H₅⁴⁺ as an even chain of five, lowest π state: a lower bound from the local energy, built term by term

An electron moves around these fixed nuclei, with positions (x, y, z) in bohr:
  1: charge 1 at (0, 0, −5.6)
  2: charge 1 at (0, 0, −2.8)
  3: charge 1 at (0, 0, 0)
  4: charge 1 at (0, 0, 2.8)
  5: charge 1 at (0, 0, 5.6)
E is the lowest level that is odd in x. In atomic units, without the constant repulsion between the nuclei, H = −∇²/2 + V, where V is the sum over the nuclei of −(charge)/(distance from the nucleus). The lowest such state is χ = x times a positive function, as it has no nodes beyond those that its symmetry forces. Since ∇²χ = 0, ∇²(χf) = χΔf, where Δf = ∇²f + 2∇χ·∇f/χ.
A variational calculation with many Gaussians gives E ≈ −0.9904 (computed). The task is to prove a lower bound without a basis set.

Terms that are alike share a coefficient, and are written as sums:
  Σ is over all the nuclei
  Σ_A is over nuclei 1 and 5
  Σ_B is over nuclei 2 and 4
  Σ_C is over nucleus 3
  Σ_K is over the pairs (1, 2) and (5, 4), 2.8 apart
  Σ_L is over the pairs (2, 3) and (4, 3), 2.8 apart
Inside a sum, a is the electron's distance from the first nucleus and b from the second. So |∇a| = 1 and Δa = 4/a, and c = ∇a·∇b is the cosine of the angle between the directions to the two nuclei. Also r² = x² + y² + z².

The local energy of φ = χ exp(−S) is
  W = Hφ/φ = V + ΔS/2 − |∇S|²/2.
For any state ψ of this symmetry, integration by parts gives ⟨ψ|H − W|ψ⟩ = ∫|∇ψ − ψ∇φ/φ|²/2 ≥ 0, so E ≥ inf W (Barta's inequality). Here S must be finite inside the region. It may have cusps, but no kink across a surface, which would add a delta function to W. W is concave in the coefficients of S, so optimizing them is a convex problem with one constraint for each configuration, and only a few constraints are active. Adding a multiple of f to S changes W at the rate Δf/2 − ∇S·∇f. It can raise the best bound by at most its coefficient times the sum of these rates, weighted by the active constraints' Lagrange multipliers. Limits are for ε → 0⁺. Where W diverges, the constraint is that its leading coefficient is not negative, and the rates are those of that coefficient. The rates use the printed coefficients. Multipliers and optimized values are only computed. The multipliers add up to 1, apart from those where W diverges, and negligible ones are left out. “Proved” means that W ≥ the bound was verified for all configurations by interval arithmetic on boxes, with 1/r as a coordinate far away, and with each pole bounded through its coefficient. Proved bounds are rounded down, and the gaps and their percentages come from the bounds and E as printed.

Start with S = α Σ_A(a) + β Σ_B(a) + γ Σ_C(a), a product of orbitals on all the nuclei. W's poles at the nuclei must not be negative, so α ≥ 1/2, β ≥ 1/2 and γ ≥ 1/2. But far away all the ∇a are parallel, so |∇S|² tends to at least 25/4, and the best bound is only −25/8. S needs each cusp only near its own nucleus.

Each new term comes from a scan of simple ones, with additive constants sized from the variational calculation. Every candidate in turn is added, with all the coefficients roughly optimized, and one is picked by how close its bound comes to the computed E, with a penalty for a long formula. The other candidates shown are sampled afterwards, favouring those that gain, but leaving out any that beat it or nearly tie. Pairs of the candidates shown are tried too, though some may be skipped. A pair is kept only if it looks clearly better than those tried that include the term picked and have no tiny coefficient. The search also tries dropping a term that it added earlier, or changing any additive constant in it. These tries are reported only when they are adopted.

Round 1. About 170 candidates are tried for a term δf, including these:
  f = Σ_L(a/(1 + b)), Δf = Σ_L(4/(a(1 + b)) − 4a/(b(1 + b)²) − 2c/(1 + b)² + 2a/(1 + b)³).
  f = Σ_L(ln(2 + ab)), Δf = Σ_L(4a/(b(2 + ab)) + 4b/(a(2 + ab)) + 2c/(2 + ab) − a²/(2 + ab)² − b²/(2 + ab)² − 2abc/(2 + ab)²).
  f = ln(Σ_A(exp(−0.5a)) + Σ_B(exp(−0.5a)) + 1.5 Σ_C(exp(−0.5a))).
  f = 1/(20 + r²), Δf = 8r²/(20 + r²)³ − 10/(20 + r²)².
  f = Σ_L(1/(5 + ab)), Δf = Σ_L(−4a/(b(5 + ab)²) − 4b/(a(5 + ab)²) − 2c/(5 + ab)² + 2a²/(5 + ab)³ + 2b²/(5 + ab)³ + 4abc/(5 + ab)³).
  f = Σ_L((a − b)³), Δf = Σ_L(−12a²/b + 48a + 12b²/a − 48b − 12ac + 12bc).
  f = ln(Σ(1/(10 + a)²)), for which, with m for the sum, ∇m = Σ((−2/(10 + a)³)∇a), Δm = Σ(6/(10 + a)⁴ − 8/(a(10 + a)³)) and Δf = Δm/m − |∇m|²/m².
With all the coefficients optimized again:
  f | best δ | bound
  Σ_L(a/(1 + b)) | −1.1 | −1.420
  Σ_L(ln(2 + ab)) | 0.85 | −1.071
  ln(Σ_A(exp(−0.5a)) + Σ_B(exp(−0.5a)) + 1.5 Σ_C(exp(−0.5a))) | −1.3 | −0.998
  1/(20 + r²) | no gain (meaning under about 1% of what is left to gain)
  Σ_L(1/(5 + ab)) | −7.4 | −1.081
  Σ_L((a − b)³) | no gain
  ln(Σ(1/(10 + a)²)) | −8.0 | −1.029
Keep ln(Σ_A(exp(−0.5a)) + Σ_B(exp(−0.5a)) + 1.5 Σ_C(exp(−0.5a))), so that S = α Σ_A(a) + β Σ_B(a) + γ Σ_C(a) + δ ln(Σ_A(exp(−0.5a)) + Σ_B(exp(−0.5a)) + 1.5 Σ_C(exp(−0.5a))).
With δ = −1.3, γ = 0.04, β = 0.15 and α = 0.127, E ≥ −0.9981 is proved, which leaves a gap of 0.0077 to the computed E.
At the optimum, the active constraints are:
  (1) (2.05, 0, 2.33), 2.1 from nucleus 4: multiplier 0.49
  (2) (1.9, 0, 0), 1.9 from nucleus 3: multiplier 0.42
  (3) (0, 0, 7.9), 2.3 from nucleus 5: multiplier 0.09

Round 2. About 120 candidates are tried for a term ηf, including these:
  f = Σ_B(ln(1 + a)), Δf = Σ_B(4/(a(1 + a)) − 1/(1 + a)²).
  f = Σ_L(ln(a + b)), Δf = Σ_L(4/(a(a + b)) + 4/(b(a + b)) − 2(1 + c)/(a + b)²).
  f = ln(Σ_A(exp(−0.5a)) + 2 Σ_B(exp(−0.5a)) + Σ_C(exp(−0.5a))).
  f = Σ_B(ln(2 + a)), Δf = Σ_B(4/(a(2 + a)) − 1/(2 + a)²).
With all the coefficients optimized again:
  f | rates at (1), (2), (3) | weighted sum | best η | bound
  Σ_B(ln(1 + a)) | −0.017, 0.014, −0.25 | −0.025 | −0.074 | −0.9965
  Σ_L(ln(a + b)) | −0.075, 0.039, −0.27 | −0.045 | −0.048 | −0.9966
  ln(Σ_A(exp(−0.5a)) + 2 Σ_B(exp(−0.5a)) + Σ_C(exp(−0.5a))) | −0.020, −0.020, 0.28 | 0.007 | no gain
  Σ_B(ln(2 + a)) | −0.0056, 0.019, −0.22 | −0.015 | −0.42 | −0.9948
Keep Σ_B(ln(2 + a)), so that S = α Σ_A(a) + β Σ_B(a) + γ Σ_C(a) + δ ln(Σ_A(exp(−0.5a)) + Σ_B(exp(−0.5a)) + 1.5 Σ_C(exp(−0.5a))) + η Σ_B(ln(2 + a)).
With η = −0.4, δ = −1.49, γ = −0.025, β = 0.261 and α = 0.048, E ≥ −0.9949 is proved, which leaves a gap of 0.0045.
At the optimum, the active constraints are:
  (1) (2.6, 0, 2.1), 2.7 from nucleus 4: multiplier 0.78
  (2) (1, 0, 0.8), 1.3 from nucleus 3: multiplier 0.18
  (3) (0, 0, 3.3), 0.50 from nucleus 4: multiplier 0.03
  (4) (0, 0, 8.7), 3.1 from nucleus 5: multiplier 0.01

Round 3. About 110 candidates are tried for a term ζf, including these:
  f = z²/(20 + r²), Δf = 2/(20 + r²) − 18z²/(20 + r²)² + 8r²z²/(20 + r²)³.
  f = z²/(5 + r²), Δf = 2/(5 + r²) − 18z²/(5 + r²)² + 8r²z²/(5 + r²)³.
  f = Σ_L((a − b)²), Δf = Σ_L(20 − 8a/b − 8b/a − 4c).
  f = Σ_A(a²/(2 + a)), Δf = Σ_A(10/(2 + a) − 8a/(2 + a)² + 2a²/(2 + a)³).
  f = ln(Σ(1/(3 + a²))), for which, with m for the sum, ∇m = Σ((−2a/(3 + a²)²)∇a), Δm = Σ(8a²/(3 + a²)³ − 10/(3 + a²)²) and Δf = Δm/m − |∇m|²/m².
The rates are left out, because not all their weighted sums are reliable.
With all the coefficients optimized again:
  f | best ζ | bound
  z²/(20 + r²) | −0.021 | −0.9947
  z²/(5 + r²) | no gain
  Σ_L((a − b)²) | −0.0033 | −0.9944
  Σ_A(a²/(2 + a)) | 0.11 | −0.9946
  ln(Σ(1/(3 + a²))) | 0.042 | −0.9943
Keep ln(Σ(1/(3 + a²))), so that S = α Σ_A(a) + β Σ_B(a) + γ Σ_C(a) + δ ln(Σ_A(exp(−0.5a)) + Σ_B(exp(−0.5a)) + 1.5 Σ_C(exp(−0.5a))) + η Σ_B(ln(2 + a)) + ζ ln(Σ(1/(3 + a²))).
With ζ = 0.04, η = −0.36, δ = −1.51, γ = −0.017, β = 0.249 and α = 0.056, E ≥ −0.9945 is proved, which leaves a gap of 0.0041.
At the optimum, the active constraints are:
  (1) (2.6, 0, 2.1), 2.7 from nucleus 4: multiplier 0.64
  (2) (1.1, 0, 0.8), 1.4 from nucleus 3: multiplier 0.22
  (3) (0.9, 0, 3.3), 1.0 from nucleus 4: multiplier 0.07
  (4) (4.2, 0, 0), 4.2 from nucleus 3: multiplier 0.05
  (5) (0, 0, 9.1), 3.5 from nucleus 5: multiplier 0.02

Round 4. About 110 candidates are tried for a term κf, including these:
  f = Σ_K((a − b)³), Δf = Σ_K(−12a²/b + 48a + 12b²/a − 48b − 12ac + 12bc).
  f = Σ_K(a/(10 + b)), Δf = Σ_K(4/(a(10 + b)) − 4a/(b(10 + b)²) − 2c/(10 + b)² + 2a/(10 + b)³).
  f = ln(Σ(exp(−a))), for which, with m for the sum, ∇m = Σ((−exp(−a))∇a), Δm = Σ((1 − 4/a) exp(−a)) and Δf = Δm/m − |∇m|²/m².
  f = ln(2 Σ_A(exp(−a)) + Σ_B(exp(−a)) + Σ_C(exp(−a))).
  f = Σ_L(ab/(a + b)), Δf = Σ_L(4a/(b(a + b)) + 4b/(a(a + b)) + 2c/(a + b) − 2a(3 + c)/(a + b)² − 2b(3 + c)/(a + b)² + 4ab(1 + c)/(a + b)³).
With all the coefficients optimized again:
  f | rates at (1), (2), (3), (4), (5) | weighted sum | best κ | bound
  Σ_K((a − b)³) | 3.7, −9.0, 6.9, 4.3, 5.2 | 1.2 | 0.0012 | −0.9936
  Σ_K(a/(10 + b)) | −0.0018, 0.0014, 0.059, −0.020, −0.052 | 0.0012 | 0.95 | −0.9938
  ln(Σ(exp(−a))) | 0.221, −0.546, −0.889, 0.590, 0.708 | 0.0028 | no gain
  ln(2 Σ_A(exp(−a)) + Σ_B(exp(−a)) + Σ_C(exp(−a))) | 0.22, −0.53, −0.81, 0.60, 0.70 | 0.012 | 0.020 | −0.9942
  Σ_L(ab/(a + b)) | −0.224, 0.723, 0.579, −0.537, −1.05 | 0.0084 | no gain
Keep Σ_K((a − b)³), so that S = α Σ_A(a) + β Σ_B(a) + γ Σ_C(a) + δ ln(Σ_A(exp(−0.5a)) + Σ_B(exp(−0.5a)) + 1.5 Σ_C(exp(−0.5a))) + η Σ_B(ln(2 + a)) + ζ ln(Σ(1/(3 + a²))) + κ Σ_K((a − b)³).
With κ = 0.0012, ζ = 0.07, η = −0.1, δ = −1.413, γ = 0.0386, β = 0.179 and α = 0.102, E ≥ −0.9938 is proved, which leaves a gap of 0.0034.
At the optimum, the active constraints are:
  (1) (2.8, 0, 2.6), 2.8 from nucleus 4: multiplier 0.56
  (2) (1, 0, 1.3), 1.6 from nucleus 3: multiplier 0.2
  (3) (1.67, 0, 2.86), 1.7 from nucleus 4: multiplier 0.14
  (4) (1.4, 0, 0), 1.4 from nucleus 3: multiplier 0.08
  (5) (0, 0, 8.7), 3.1 from nucleus 5: multiplier 0.02

Round 5. About 110 candidates are tried for a term νf, including these:
  f = Σ_K((a − b)⁴), Δf = Σ_K(16(a − b)³/a − 16(a − b)³/b + 24(1 − c)(a − b)²).
  f = Σ_L(1/(a² + b²)), Δf = Σ_L(−20/(a² + b²)² + 8a²/(a² + b²)³ + 8b²/(a² + b²)³ + 16abc/(a² + b²)³).
  f = Σ_A(ln(2 + a)), Δf = Σ_A(4/(a(2 + a)) − 1/(2 + a)²).
  f = Σ_A(ln(1 + a)), Δf = Σ_A(4/(a(1 + a)) − 1/(1 + a)²).
  f = ln(Σ(1/(1 + a))), for which, with m for the sum, ∇m = Σ((−1/(1 + a)²)∇a), Δm = Σ(2/(1 + a)³ − 4/(a(1 + a)²)) and Δf = Δm/m − |∇m|²/m².
  f = 1/Σ(1/(1 + a)), for which, with m for the sum, ∇m = Σ((−1/(1 + a)²)∇a), Δm = Σ(2/(1 + a)³ − 4/(a(1 + a)²)) and Δf = 2|∇m|²/m³ − Δm/m².
  f = z²/(20 + r²).
With all the coefficients optimized again:
  f | rates at (1), (2), (3), (4), (5) | weighted sum | best ν | bound
  Σ_K((a − b)⁴) | 9.0, −39, 12, −17, −30 | −3.0 | −0.0011 | −0.9921
  Σ_L(1/(a² + b²)) | 0.020, −0.15, 0.017, −0.0087, 0.0040 | −0.017 | −0.038 | −0.9933
  Σ_A(ln(2 + a)) | −0.035, 0.065, 0.051, 0.027, −0.21 | −0.0015 | −0.22 | −0.9934
  Σ_A(ln(1 + a)) | −0.042, 0.074, 0.061, 0.029, −0.25 | −0.0029 | −0.23 | −0.9932
  ln(Σ(1/(1 + a))) | 0.0655, −0.125, −0.0150, −0.0689, 0.141 | 0.0069 | 0.040 | −0.9934
  1/Σ(1/(1 + a)) | −0.059, 0.11, 0.030, 0.074, −0.20 | −0.0049 | −0.069 | −0.9934
  z²/(20 + r²) | −0.018, 0.00048, −0.053, 0.046, −0.086 | −0.015 | −0.063 | −0.9930
Keep Σ_K((a − b)⁴), so that S = α Σ_A(a) + β Σ_B(a) + γ Σ_C(a) + δ ln(Σ_A(exp(−0.5a)) + Σ_B(exp(−0.5a)) + 1.5 Σ_C(exp(−0.5a))) + η Σ_B(ln(2 + a)) + ζ ln(Σ(1/(3 + a²))) + κ Σ_K((a − b)³) + ν Σ_K((a − b)⁴).
With ν = −0.0011, κ = 0.0048, ζ = 0.06, η = −0.4, δ = −1.513, γ = −0.0136, β = 0.292 and α = 0.014, E ≥ −0.99215 is proved, which leaves a gap of 0.0018.
At the optimum, the active constraints are:
  (1) (1.84, 0, 1.73), 2.1 from nucleus 4: multiplier 0.377
  (2) (3.7, 0, 2.3), 3.7 from nucleus 4: multiplier 0.25
  (3) (1.2, 0, 0.7), 1.4 from nucleus 3: multiplier 0.18
  (4) (2.6, 0, 3.7), 2.8 from nucleus 4: multiplier 0.16
  (5) (0.9, 0, 3.1), 0.95 from nucleus 4: multiplier 0.03
  (6) (0, 0, 3.3), 0.50 from nucleus 4: multiplier 0.003

Round 6. About 100 candidates are tried for a term τf, including these:
  f = z²/√(20 + r²), Δf = −9z²/((20 + r²)√(20 + r²)) + 3r²z²/((20 + r²)²√(20 + r²)) + 2/√(20 + r²).
  f = Σ_B(ln(20 + a²)), Δf = Σ_B(10/(20 + a²) − 4a²/(20 + a²)²).
  f = Σ_C(√(2 + a²)), Δf = Σ_C(5/√(2 + a²) − a²/((2 + a²)√(2 + a²))).
  f = Σ_K((a − b)²), Δf = Σ_K(20 − 8a/b − 8b/a − 4c).
  f = ln(Σ_A(exp(−0.6a)) + Σ_B(exp(−0.6a)) + 0.5 Σ_C(exp(−0.6a))).
With all the coefficients optimized again:
  f | rates at (1), (2), (3), (4), (5), (6) | weighted sum | best τ | bound
  z²/√(20 + r²) | 0.014, −0.017, 0.15, −0.34, −0.42, −0.79 | −0.041 | −0.0066 | −0.99191
  Σ_B(ln(20 + a²)) | 0.0799, −0.186, 0.189, −0.124, 0.125, 0.117 | 0.0019 | 0.042 | −0.99202
  Σ_C(√(2 + a²)) | 0.14, −0.47, 0.70, −0.38, 0.056, −0.097 | 0.0019 | no gain
  Σ_K((a − b)²) | −0.22, 1.2, −2.0, 1.2, 0.013, −2.6 | 0.042 | 0.0096 | −0.99165
  ln(Σ_A(exp(−0.6a)) + Σ_B(exp(−0.6a)) + 0.5 Σ_C(exp(−0.6a))) | −0.0741, 0.269, −0.228, 0.114, −0.581, −1.41 | −0.0051 | −0.013 | −0.99202
Keep Σ_K((a − b)²), so that S = α Σ_A(a) + β Σ_B(a) + γ Σ_C(a) + δ ln(Σ_A(exp(−0.5a)) + Σ_B(exp(−0.5a)) + 1.5 Σ_C(exp(−0.5a))) + η Σ_B(ln(2 + a)) + ζ ln(Σ(1/(3 + a²))) + κ Σ_K((a − b)³) + ν Σ_K((a − b)⁴) + τ Σ_K((a − b)²).
With τ = 0.0096, ν = −0.0007, κ = 0.0018, ζ = 0.056, η = −0.4, δ = −1.5, γ = −0.01, β = 0.309 and α = −0.0032, E ≥ −0.9917 is proved, which leaves a gap of 0.0013.

In all, S = −0.0032 Σ_A(a) + 0.309 Σ_B(a) − 0.01 Σ_C(a) − 1.5 ln(Σ_A(exp(−0.5a)) + Σ_B(exp(−0.5a)) + 1.5 Σ_C(exp(−0.5a))) − 0.4 Σ_B(ln(2 + a)) + 0.056 ln(Σ(1/(3 + a²))) + 0.0018 Σ_K((a − b)³) − 0.0007 Σ_K((a − b)⁴) + 0.0096 Σ_K((a − b)²)
gives E ≥ −0.9917. The gap is 0.13% of the binding energy, −E.